Is the CCSD density matrix that of any state? CH₃SeH with C–H1 and C–H3 at 1.9 Å, (6e, 6o)

The model geometry is Cs, with these bond lengths in Å: C–Se 1.95; C–H1, C–H3 1.09; C–H2 1.09; Se–H4 1.47. Angles: H2–C–Se 106°, H1–C–Se 111°, H4–Se–C 95°. Dihedrals: H1–C–Se–H4 62°, H2–C–Se–H4 180°. From there C–H1 and C–H3 are set to 1.9 Å, the pieces moving rigidly. H is the Coulomb Hamiltonian of 6 electrons in the 6 natural orbitals of a ¹A′ CASSCF/cc-pVDZ solution, with 19 inner orbitals (14 a′, 5 a″) kept full. This finite model is defined by its integrals in double precision, and its lower bounds say nothing about the continuum.

Orbitals (Cs labels; main atomic weights):
1 (a′): σ(C–H2); H2 1s 42%, C 2p 36%
2 (a′): σ(C–H1, C–H3); H1/H3 1s 43%, C 2p 39%
3 (a″): σ(C–H1, C–H3); H1/H3 1s 57%, C 2p 41%
4 (a′): σ*(C–H1, C–H3); H1/H3 1s 57%, C 2p 26%
5 (a″): σ*(C–H1, C–H3); C 2p 55%, H1/H3 1s 43%
6 (a′): σ*(C–H2); H2 1s 55%, C 2p 29%

The determinant Φ with occupations |222000⟩ lies at −2439.7258 hartree. E is H's lowest singlet eigenvalue, in millihartree (mEh) from there, and −E will be called the correlation energy. Which positivity conditions do the CCSD moments break, and does that take the CCSD energy below E?

Energy bounds are rounded outwards (lower ones down, upper ones up), and the Hartree–Fock, MP2, CCSD and CCSD(T) energies towards E. The bounds' gaps, and the percentages that follow, come from the printed numbers.

⟨H⟩ is linear in the one- and two-electron density matrices (the moments), so its minimum under conditions that every state obeys is a lower bound, here certified in interval arithmetic. The minimizing moments are called the optimum. With annihilators a, occupations n = a†a and their total N, ⟨B†B⟩ ≥ 0 for any linear combination B of monomials aa (D), a†a† (Q) or a†a (G). For aaa (T1) or a†aa (T2), the three-electron terms cancel in ⟨B†B + BB†⟩ ≥ 0. The moments are spin-invariant, and obey the sum rules ⟨X(N − 6)⟩ = ⟨XS_z⟩ = 0 for X = 1 or a†a.

Full CI (95 ¹A′ functions) gives a state Ψ with the leading weights |222000⟩ 0.831, |211110⟩ 0.067, |202200⟩ 0.029, |220200⟩ 0.025, |220020⟩ 0.025, |022002⟩ 0.0060. Ψ proves E ≤ −127.556 and is numerically exact, so a lower bound's gap to that is its own slack. MP2, CCSD (iterated from the CISD amplitudes) and CCSD(T) are floating-point values for the same H, on the restricted Hartree–Fock solution that Φ relaxes to. Its HOMO–LUMO gap is 0.47 hartree. In mEh from Φ, it lies at −0.594, MP2 at −78.419, CCSD at −125.549 and CCSD(T) at −126.894.

The CCSD moments are symmetrized matrix elements between its left (Λ) and right states. They obey the sum rules and give its energy, but since the two states differ, squares need not be positive. Like the optima, they are uncertified. In this selection, n with no arrow counts both spins, and S is an orbital's spin.
rounded mean of | Ψ | CCSD | DQG+T1+T2 | DQG
n₁ | 1.980 | 1.981 | 1.980 | 1.975
n₂ | 1.850 | 1.853 | 1.849 | 1.841
n₃ | 1.814 | 1.825 | 1.815 | 1.810
n₄ | 0.193 | 0.185 | 0.193 | 0.196
n₅ | 0.142 | 0.137 | 0.143 | 0.154
n₆ | 0.020 | 0.019 | 0.020 | 0.024
a†₄↑a†₄↓a₂↓a₂↑ | −0.169 | −0.169 | −0.170 | −0.189
a†₅↑a†₅↓a₃↓a₃↑ | −0.158 | −0.155 | −0.159 | −0.174
a†₄↑a†₄↓a₃↓a₃↑ | −0.151 | −0.145 | −0.149 | −0.146
S₂·S₃ | −0.051 | −0.054 | −0.051 | −0.051
S₂·S₄ | −0.004 | −0.002 | −0.004 | −0.004

An eigenvalue is the least value of a condition's mean square over B with coefficients of norm 1. For the CCSD moments:
condition | eigenvalue | its operator B
D | −0.0010 | 0.98 a₅↓a₅↑ + 0.15 a₃↓a₃↑ − 0.11 a₄↓a₄↑ + …
Q | −0.00092 | 0.97 a†₂↑a†₂↓ + 0.17 a†₄↑a†₄↓ − 0.13 a†₃↑a†₃↓ + …
G | −0.0014 | 0.65 a†₂↑a₅↑ + 0.65 a†₂↓a₅↓ − 0.23 a†₃↑a₄↑ − 0.23 a†₃↓a₄↓ − 0.13 a†₄↑a₃↑ + …
T1 | −0.00009 | 0.49 a₄↑a₂↓a₂↑ − 0.40 a₆↑a₂↓a₁↑ + 0.29 a₅↓a₅↑a₂↑ − 0.27 a₆↑a₂↓a₂↑ − 0.27 a₄↑a₃↓a₃↑ + …
T2 | −0.0023 | 0.48 n₅↓a₃↑ + 0.48 n₅↑a₃↑ − 0.23 a†₃↓a₅↓a₅↑ − 0.20 n₂↓a₃↑ − 0.20 a†₃↓a₂↓a₂↑ + …

CCSD violates D, for example on orbitals 2, 3 [σ(C–H1, C–H3)] and 5 [σ*(C–H1, C–H3)]. Take B₁ = a₂↓a₂↑, B₂ = a₃↓a₃↑ and B₃ = a₅↓a₅↑.
rounded mean of | Ψ | CCSD
B₁†B₁ = n₂↑n₂↓ | 0.8898 | 0.8892
B₂†B₂ = n₃↑n₃↓ | 0.8719 | 0.8754
B₃†B₃ = n₅↑n₅↓ | 0.0359 | 0.0315
B₁†B₂ = a†₂↑a†₂↓a₃↓a₃↑ | 0.0366 | 0.0390
B₁†B₃ = a†₂↑a†₂↓a₅↓a₅↑ | −0.0666 | −0.0718
B₂†B₃ = a†₃↑a†₃↓a₅↓a₅↑ | −0.1583 | −0.1554
For B = B₁ + 2B₂ + 12B₃, the last column gives ⟨B†B⟩ = 0.8892 + 4×0.8754 + 144×0.0315 + 4×0.0390 − 24×0.0718 − 48×0.1554 = −0.0996, against 0.4966 in Ψ.

CCSD violates Q, for example on orbitals 2 [σ(C–H1, C–H3)] and 4, 5 [σ*(C–H1, C–H3)]. Take B₁ = a†₅↑a†₅↓, B₂ = a†₄↑a†₄↓ and B₃ = a†₂↑a†₂↓.
rounded mean of | Ψ | CCSD
B₁†B₁ = (1−n₅↑)(1−n₅↓) = 1 − n₅↑ − n₅↓ + n₅↑n₅↓ | 0.8938 | 0.8941
B₂†B₂ = (1−n₄↑)(1−n₄↓) = 1 − n₄↑ − n₄↓ + n₄↑n₄↓ | 0.8680 | 0.8706
B₃†B₃ = (1−n₂↑)(1−n₂↓) = 1 − n₂↑ − n₂↓ + n₂↑n₂↓ | 0.0395 | 0.0365
B₁†B₂ = a₅↓a₅↑a†₄↑a†₄↓ = a†₄↑a†₄↓a₅↓a₅↑ | 0.0355 | 0.0379
B₁†B₃ = a₅↓a₅↑a†₂↑a†₂↓ = a†₂↑a†₂↓a₅↓a₅↑ | −0.0666 | −0.0718
B₂†B₃ = a₄↓a₄↑a†₂↑a†₂↓ = a†₂↑a†₂↓a₄↓a₄↑ | −0.1690 | −0.1685
For B = B₁ + 3B₂ + 15B₃, the last column gives ⟨B†B⟩ = 0.8941 + 9×0.8706 + 225×0.0365 + 6×0.0379 − 30×0.0718 − 90×0.1685 = −0.1496, against 0.5983 in Ψ.

CCSD violates G, for example on orbitals 2, 3 [σ(C–H1, C–H3)] and 4, 5 [σ*(C–H1, C–H3)]. Take B₁ = a†₅↓a₂↓, B₂ = a†₄↓a₃↓ and B₃ = a†₂↑a₅↑.
rounded mean of | Ψ | CCSD
B₁†B₁ = n₂↓(1−n₅↓) = n₂↓ − n₂↓n₅↓ | 0.8806 | 0.8803
B₂†B₂ = n₃↓(1−n₄↓) = n₃↓ − n₃↓n₄↓ | 0.8589 | 0.8618
B₃†B₃ = (1−n₂↑)n₅↑ = n₅↑ − n₂↑n₅↑ | 0.0265 | 0.0227
B₁†B₂ = a†₂↓a₅↓a†₄↓a₃↓ = −a†₂↓a†₄↓a₅↓a₃↓ | −0.0277 | −0.0301
B₁†B₃ = a†₂↓a₅↓a†₂↑a₅↑ = a†₂↑a†₂↓a₅↓a₅↑ | −0.0666 | −0.0718
B₂†B₃ = a†₃↓a₄↓a†₂↑a₅↑ = −a†₂↑a†₃↓a₅↑a₄↓ | 0.1255 | 0.1267
For B = B₁ − 2B₂ + 13B₃, the last column gives ⟨B†B⟩ = 0.8803 + 4×0.8618 + 169×0.0227 + 4×0.0301 − 26×0.0718 − 52×0.1267 = −0.1710, against 0.6479 in Ψ.

The lower bounds L are:
conditions | L | gap over −E | seconds
DQ | −360.435 | 183% | 0.03
DQG | −135.015 | 5.8% | 0.06
DQG+T1 | −129.439 | 1.5% | 0.1
DQG+T1+T2 | −127.786 | 0.18% | 0.4
Each comes with an identity ⟨H⟩ − L = a sum of squares, which holds for any moments that obey the sum rules. Split by condition, the certificates found give, in mEh:
certificate | moments | D | Q | G | T1 | T2 | rounding | ⟨H⟩ − L
DQ | Ψ | 94.877 | 138.001 | – | – | – | 0.001 | 232.879
DQ | CCSD | 95.648 | 139.238 | – | – | – | 0.000 | 234.886
DQG | Ψ | 1.275 | 1.168 | 5.014 | – | – | 0.002 | 7.459
DQG | CCSD | 1.133 | 1.061 | 7.271 | – | – | 0.001 | 9.466
DQG+T1 | Ψ | 0.079 | 0.075 | 0.818 | 0.910 | – | 0.001 | 1.883
DQG+T1 | CCSD | 0.078 | 0.150 | 2.202 | 1.460 | – | 0.000 | 3.890
DQG+T1+T2 | Ψ | 0.007 | 0.018 | 0.061 | 0.015 | 0.128 | 0.001 | 0.230
DQG+T1+T2 | CCSD | 0.077 | 0.170 | 0.469 | 0.089 | 1.432 | 0.000 | 2.237

CCSD is at least 2.007 mEh above E (about 1.6% of −E), although no state has its moments. CCSD(T) is at least 0.662 mEh above E (about 0.52% of −E). MP2 is at least 49.137 mEh above E (about 39% of −E).